H₄³⁺ as a chain of two pairs, lowest π state: a lower bound from the local energy, built term by term

An electron moves around these fixed nuclei, with positions (x, y, z) in bohr:
  1: charge 1 at (0, 0, −3.15)
  2: charge 1 at (0, 0, −1.35)
  3: charge 1 at (0, 0, 1.35)
  4: charge 1 at (0, 0, 3.15)
E is the lowest level that is odd in x. In atomic units, without the constant repulsion between the nuclei, H = −∇²/2 + V, where V is the sum over the nuclei of −(charge)/(distance from the nucleus). The lowest such state is χ = x times a positive function, as it has no nodes beyond those that its symmetry forces. Since ∇²χ = 0, ∇²(χf) = χΔf, where Δf = ∇²f + 2∇χ·∇f/χ.
A variational calculation with many Gaussians gives E ≈ −0.9462 (computed). The task is to prove a lower bound without a basis set.

Terms that are alike share a coefficient, and are written as sums:
  Σ is over all the nuclei
  Σ_A is over nuclei 1 and 4
  Σ_B is over nuclei 2 and 3
  Σ_K is over the pairs (1, 2) and (4, 3), 1.8 apart
  Σ_L is over the pair (2, 3), 2.7 apart
Inside a sum, a is the electron's distance from the first nucleus and b from the second. So |∇a| = 1 and Δa = 4/a, and c = ∇a·∇b is the cosine of the angle between the directions to the two nuclei. Also r² = x² + y² + z².

The local energy of φ = χ exp(−S) is
  W = Hφ/φ = V + ΔS/2 − |∇S|²/2.
For any state ψ of this symmetry, integration by parts gives ⟨ψ|H − W|ψ⟩ = ∫|∇ψ − ψ∇φ/φ|²/2 ≥ 0, so E ≥ inf W (Barta's inequality). Here S must be finite inside the region. It may have cusps, but no kink across a surface, which would add a delta function to W. W is concave in the coefficients of S, so optimizing them is a convex problem with one constraint for each configuration, and only a few constraints are active. Adding a multiple of f to S changes W at the rate Δf/2 − ∇S·∇f. It can raise the best bound by at most its coefficient times the sum of these rates, weighted by the active constraints' Lagrange multipliers. Limits are for ε → 0⁺. Where W diverges, the constraint is that its leading coefficient is not negative, and the rates are those of that coefficient. The rates use the printed coefficients. Multipliers and optimized values are only computed. The multipliers add up to 1, apart from those where W diverges, and negligible ones are left out. “Proved” means that W ≥ the bound was verified for all configurations by interval arithmetic on boxes, with 1/r as a coordinate far away, and with each pole bounded through its coefficient. Proved bounds are rounded down, and the gaps and their percentages come from the bounds and E as printed.

Start with S = α Σ_A(a) + β Σ_B(a), a product of orbitals on all the nuclei. W's poles at the nuclei must not be negative, so α ≥ 1/2 and β ≥ 1/2. But far away all the ∇a are parallel, so |∇S|² tends to at least 4, and the best bound is only −2. S needs each cusp only near its own nucleus.

Each new term comes from a scan of simple ones, with additive constants sized from the variational calculation. Every candidate in turn is added, with all the coefficients roughly optimized, and one is picked by how close its bound comes to the computed E, with a penalty for a long formula. The other candidates shown are sampled afterwards, favouring those that gain, but leaving out any that beat it or nearly tie. Pairs of the candidates shown are tried too, though some may be skipped. A pair is kept only if it looks clearly better than those tried that include the term picked and have no tiny coefficient. The search also tries dropping a term that it added earlier, or changing any additive constant in it. These tries are reported only when they are adopted.

Round 1. About 120 candidates are tried for a term γf, including these:
  f = ln(0.7 Σ_A(exp(−0.5a)) + Σ_B(exp(−0.5a))).
  f = Σ_A(ln(5 + a)), Δf = Σ_A(4/(a(5 + a)) − 1/(5 + a)²).
  f = z²/(5 + r²)², Δf = 2/(5 + r²)² − 36z²/(5 + r²)³ + 24r²z²/(5 + r²)⁴.
  f = ln(Σ(exp(−a))), for which, with m for the sum, ∇m = Σ((−exp(−a))∇a), Δm = Σ((1 − 4/a) exp(−a)) and Δf = Δm/m − |∇m|²/m².
With all the coefficients optimized again:
  f | best γ | bound
  ln(0.7 Σ_A(exp(−0.5a)) + Σ_B(exp(−0.5a))) | −1.4 | −0.954
  Σ_A(ln(5 + a)) | 11 | −1.045
  z²/(5 + r²)² | no gain (meaning under about 1% of what is left to gain)
  ln(Σ(exp(−a))) | −0.47 | −0.970
Keep ln(0.7 Σ_A(exp(−0.5a)) + Σ_B(exp(−0.5a))), so that S = α Σ_A(a) + β Σ_B(a) + γ ln(0.7 Σ_A(exp(−0.5a)) + Σ_B(exp(−0.5a))).
With γ = −1.43, β = 0.06 and α = 0.201, E ≥ −0.9545 is proved, which leaves a gap of 0.0083 to the computed E.
At the optimum, the active constraints are:
  (1) (1.8, 0, 1), 1.8 from nucleus 3: multiplier 0.82
  (2) (0, 0, 5.1), 2.0 from nucleus 4: multiplier 0.18

Round 2. About 90 candidates are tried for a term δf, including these:
  f = Σ_B(a²/(5 + a)), Δf = Σ_B(10/(5 + a) − 8a/(5 + a)² + 2a²/(5 + a)³).
  f = ln(20 + r²), Δf = 10/(20 + r²) − 4r²/(20 + r²)².
  f = Σ_B(ln(20 + a²)), Δf = Σ_B(10/(20 + a²) − 4a²/(20 + a²)²).
  f = Σ_A(ln(2 + a)), Δf = Σ_A(4/(a(2 + a)) − 1/(2 + a)²).
  f = Σ_K(ab/(a + b)), Δf = Σ_K(4a/(b(a + b)) + 4b/(a(a + b)) + 2c/(a + b) − 2a(3 + c)/(a + b)² − 2b(3 + c)/(a + b)² + 4ab(1 + c)/(a + b)³).
With all the coefficients optimized again:
  f | rates at (1), (2) | weighted sum | best δ | bound
  Σ_B(a²/(5 + a)) | 0.301, −1.17 | 0.036 | 0.16 | −0.9490
  ln(20 + r²) | 0.057, −0.19 | 0.013 | 0.47 | −0.9525
  Σ_B(ln(20 + a²)) | 0.103, −0.350 | 0.021 | 0.30 | −0.9516
  Σ_A(ln(2 + a)) | 0.019, −0.19 | −0.019 | −0.33 | −0.9499
  Σ_K(ab/(a + b)) | 0.13, −0.68 | −0.016 | −0.012 | −0.9543
Keep Σ_B(a²/(5 + a)), so that S = α Σ_A(a) + β Σ_B(a) + γ ln(0.7 Σ_A(exp(−0.5a)) + Σ_B(exp(−0.5a))) + δ Σ_B(a²/(5 + a)).
With δ = 0.16, γ = −1.714, β = −0.018 and α = 0.091, E ≥ −0.9491 is proved, which leaves a gap of 0.0029.
At the optimum, the active constraints are:
  (1) (2.63, 0, 0.02), 2.9 from nucleus 3: multiplier 0.44
  (2) (1.3, 0, 1.8), 1.4 from nucleus 3: multiplier 0.35
  (3) (0, 0, 6), 2.9 from nucleus 4: multiplier 0.12
  (4) (1.1, 0, 0), 1.7 from nuclei 2 and 3: multiplier 0.09

Round 3. About 80 candidates are tried for a term ηf, including these:
  f = ln(Σ(1/(1 + a))), for which, with m for the sum, ∇m = Σ((−1/(1 + a)²)∇a), Δm = Σ(2/(1 + a)³ − 4/(a(1 + a)²)) and Δf = Δm/m − |∇m|²/m².
  f = Σ_K(1/(a + b)), Δf = Σ_K(−4/(a(a + b)²) − 4/(b(a + b)²) + 4(1 + c)/(a + b)³).
  f = Σ_L(ab/(5 + a + b)), Δf = Σ_L(4a/(b(5 + a + b)) + 4b/(a(5 + a + b)) + 2c/(5 + a + b) − 2a(3 + c)/(5 + a + b)² − 2b(3 + c)/(5 + a + b)² + 4ab(1 + c)/(5 + a + b)³).
  f = Σ_K(ln(2 + (a − b)²)), Δf = Σ_K(8(a − b)/(a(2 + (a − b)²)) − 8(a − b)/(b(2 + (a − b)²)) + 4(1 − c)/(2 + (a − b)²) + 8(a − b)²(c − 1)/(2 + (a − b)²)²).
With all the coefficients optimized again:
  f | rates at (1), (2), (3), (4) | weighted sum | best η | bound
  ln(Σ(1/(1 + a))) | 0.072, −0.083, 0.15, −0.12 | 0.0098 | 0.017 | −0.94895
  Σ_K(1/(a + b)) | 0.034, −0.036, 0.042, −0.031 | 0.0046 | no gain
  Σ_L(ab/(5 + a + b)) | −0.0737, 0.188, −0.408, 0.195 | 0.0020 | no gain
  Σ_K(ln(2 + (a − b)²)) | 0.088, 0.37, −0.22, −0.52 | 0.095 | 0.0095 | −0.94837
Keep Σ_K(ln(2 + (a − b)²)), so that S = α Σ_A(a) + β Σ_B(a) + γ ln(0.7 Σ_A(exp(−0.5a)) + Σ_B(exp(−0.5a))) + δ Σ_B(a²/(5 + a)) + η Σ_K(ln(2 + (a − b)²)).
With η = 0.009, δ = 0.197, γ = −1.788, β = −0.026 and α = 0.0502, E ≥ −0.9485 is proved, which leaves a gap of 0.0023.
At the optimum, the active constraints are:
  (1) (1.8, 0, 0), 2.3 from nuclei 2 and 3: multiplier 0.58
  (2) (0, 0, 5.8), 2.7 from nucleus 4: multiplier 0.2
  (3) (1.1, 0, 2.1), 1.3 from nucleus 3: multiplier 0.14
  (4) (1.4, 0, 2.4), 1.6 from nucleus 4: multiplier 0.05
  (5) (3.7, 0, 0), 3.9 from nuclei 2 and 3: multiplier 0.03

Round 4. About 80 candidates are tried for a term ζf, including these:
  f = ln(2 Σ_A(exp(−a)) + Σ_B(exp(−a))).
  f = Σ_L((a − b)²), Δf = Σ_L(20 − 8a/b − 8b/a − 4c).
  f = Σ_L(ln(5 + (a − b)²)), Δf = Σ_L(8(a − b)/(a(5 + (a − b)²)) − 8(a − b)/(b(5 + (a − b)²)) + 4(1 − c)/(5 + (a − b)²) + 8(a − b)²(c − 1)/(5 + (a − b)²)²).
  f = Σ_K(1/(a + b)).
With all the coefficients optimized again:
  f | rates at (1), (2), (3), (4), (5) | weighted sum | best ζ | bound
  ln(2 Σ_A(exp(−a)) + Σ_B(exp(−a))) | 0.049, 0.52, −0.65, −0.42, 0.59 | 0.038 | 0.015 | −0.94805
  Σ_L((a − b)²) | 1.44, −0.916, −2.83, −1.60, 0.470 | 0.19 | 0.0011 | −0.94825
  Σ_L(ln(5 + (a − b)²)) | 0.29, −0.075, −0.32, −0.19, 0.094 | 0.10 | 0.011 | −0.94762
  Σ_K(1/(a + b)) | 0.015, 0.045, −0.10, −0.0039, 0.035 | 0.0046 | no gain
Keep Σ_L(ln(5 + (a − b)²)), so that S = α Σ_A(a) + β Σ_B(a) + γ ln(0.7 Σ_A(exp(−0.5a)) + Σ_B(exp(−0.5a))) + δ Σ_B(a²/(5 + a)) + η Σ_K(ln(2 + (a − b)²)) + ζ Σ_L(ln(5 + (a − b)²)).
With ζ = 0.01, η = 0.0143, δ = 0.2, γ = −1.823, β = −0.031 and α = 0.044, E ≥ −0.94765 is proved, which leaves a gap of 0.0015.
At the optimum, the active constraints are:
  (1) (1.84, 0, 0.64), 2.0 from nucleus 3: multiplier 0.4
  (2) (1.17, 0, 1.69), 1.2 from nucleus 3: multiplier 0.21
  (3) (4.6, 0, 0), 4.8 from nuclei 2 and 3: multiplier 0.15
  (4) (1.8, 0, 3), 1.8 from nucleus 4: multiplier 0.15
  (5) (0, 0, 6), 2.9 from nucleus 4: multiplier 0.05
  (6) (1.5, 0, 0), 2.0 from nuclei 2 and 3: multiplier 0.04

Round 5. About 70 candidates are tried for a term κf, including these:
  f = Σ_K(a/(a + b)), Δf = Σ_K(4/(a(a + b)) − 2(3 + c)/(a + b)² − 4a/(b(a + b)²) + 4a(1 + c)/(a + b)³).
  f = Σ_K(ab/(a + b)).
  f = Σ_K((a − b)⁴), Δf = Σ_K(16(a − b)³/a − 16(a − b)³/b + 24(1 − c)(a − b)²).
  f = ln(Σ(1/(1 + a)⁴)), for which, with m for the sum, ∇m = Σ((−4/(1 + a)⁵)∇a), Δm = Σ(20/(1 + a)⁶ − 16/(a(1 + a)⁵)) and Δf = Δm/m − |∇m|²/m².
  f = Σ_K((a − b)²), Δf = Σ_K(20 − 8a/b − 8b/a − 4c).
With all the coefficients optimized again:
  f | rates at (1), (2), (3), (4), (5), (6) | weighted sum | best κ | bound
  Σ_K(a/(a + b)) | 0.0015, −0.035, 0.021, 0.054, −0.0065, −0.034 | 0.0028 | no gain
  Σ_K(ab/(a + b)) | 0.14, 0.35, −0.64, −0.22, −0.84, 0.39 | −0.026 | −0.020 | −0.94737
  Σ_K((a − b)⁴) | 2.3, 0.81, 1.1, 0.33, −7.6, −0.78 | 0.89 | 0.000088 | −0.94758
  ln(Σ(1/(1 + a)⁴)) | 0.17, −0.61, 0.51, 0.17, 0.70, 0.080 | 0.080 | 0.0036 | −0.94746
  Σ_K((a − b)²) | 0.061, 0.75, 0.49, −0.15, −1.2, −0.79 | 0.14 | 0.0017 | −0.94750
Some of their pairs, including the one that looked best, as κf + νg:
  f | g | best κ, ν | bound
  Σ_K(ab/(a + b)) | ln(Σ(1/(1 + a)⁴)) | −0.017, 0.0027 | −0.94717
  Σ_K(a/(a + b)) | ln(Σ(1/(1 + a)⁴)) | −0.041, 0.0073 | −0.94730
  ln(Σ(1/(1 + a)⁴)) | Σ_K((a − b)²) | 0.0056, 0.0025 | −0.94699
  Σ_K(ab/(a + b)) | Σ_K((a − b)²) | −0.031, −0.0014 | −0.94732
Keep ln(Σ(1/(1 + a)⁴)) and Σ_K((a − b)²), so that S = α Σ_A(a) + β Σ_B(a) + γ ln(0.7 Σ_A(exp(−0.5a)) + Σ_B(exp(−0.5a))) + δ Σ_B(a²/(5 + a)) + η Σ_K(ln(2 + (a − b)²)) + ζ Σ_L(ln(5 + (a − b)²)) + κ ln(Σ(1/(1 + a)⁴)) + ν Σ_K((a − b)²).
With ν = 0.0025, κ = 0.0056, ζ = 0.011, η = 0.0082, δ = 0.183, γ = −1.826, β = −0.02289 and α = 0.0495, E ≥ −0.94702 is proved, which leaves a gap of 0.00082.

In all, S = 0.0495 Σ_A(a) − 0.02289 Σ_B(a) − 1.826 ln(0.7 Σ_A(exp(−0.5a)) + Σ_B(exp(−0.5a))) + 0.183 Σ_B(a²/(5 + a)) + 0.0082 Σ_K(ln(2 + (a − b)²)) + 0.011 Σ_L(ln(5 + (a − b)²)) + 0.0056 ln(Σ(1/(1 + a)⁴)) + 0.0025 Σ_K((a − b)²)
gives E ≥ −0.94702. The gap is 0.087% of the binding energy, −E.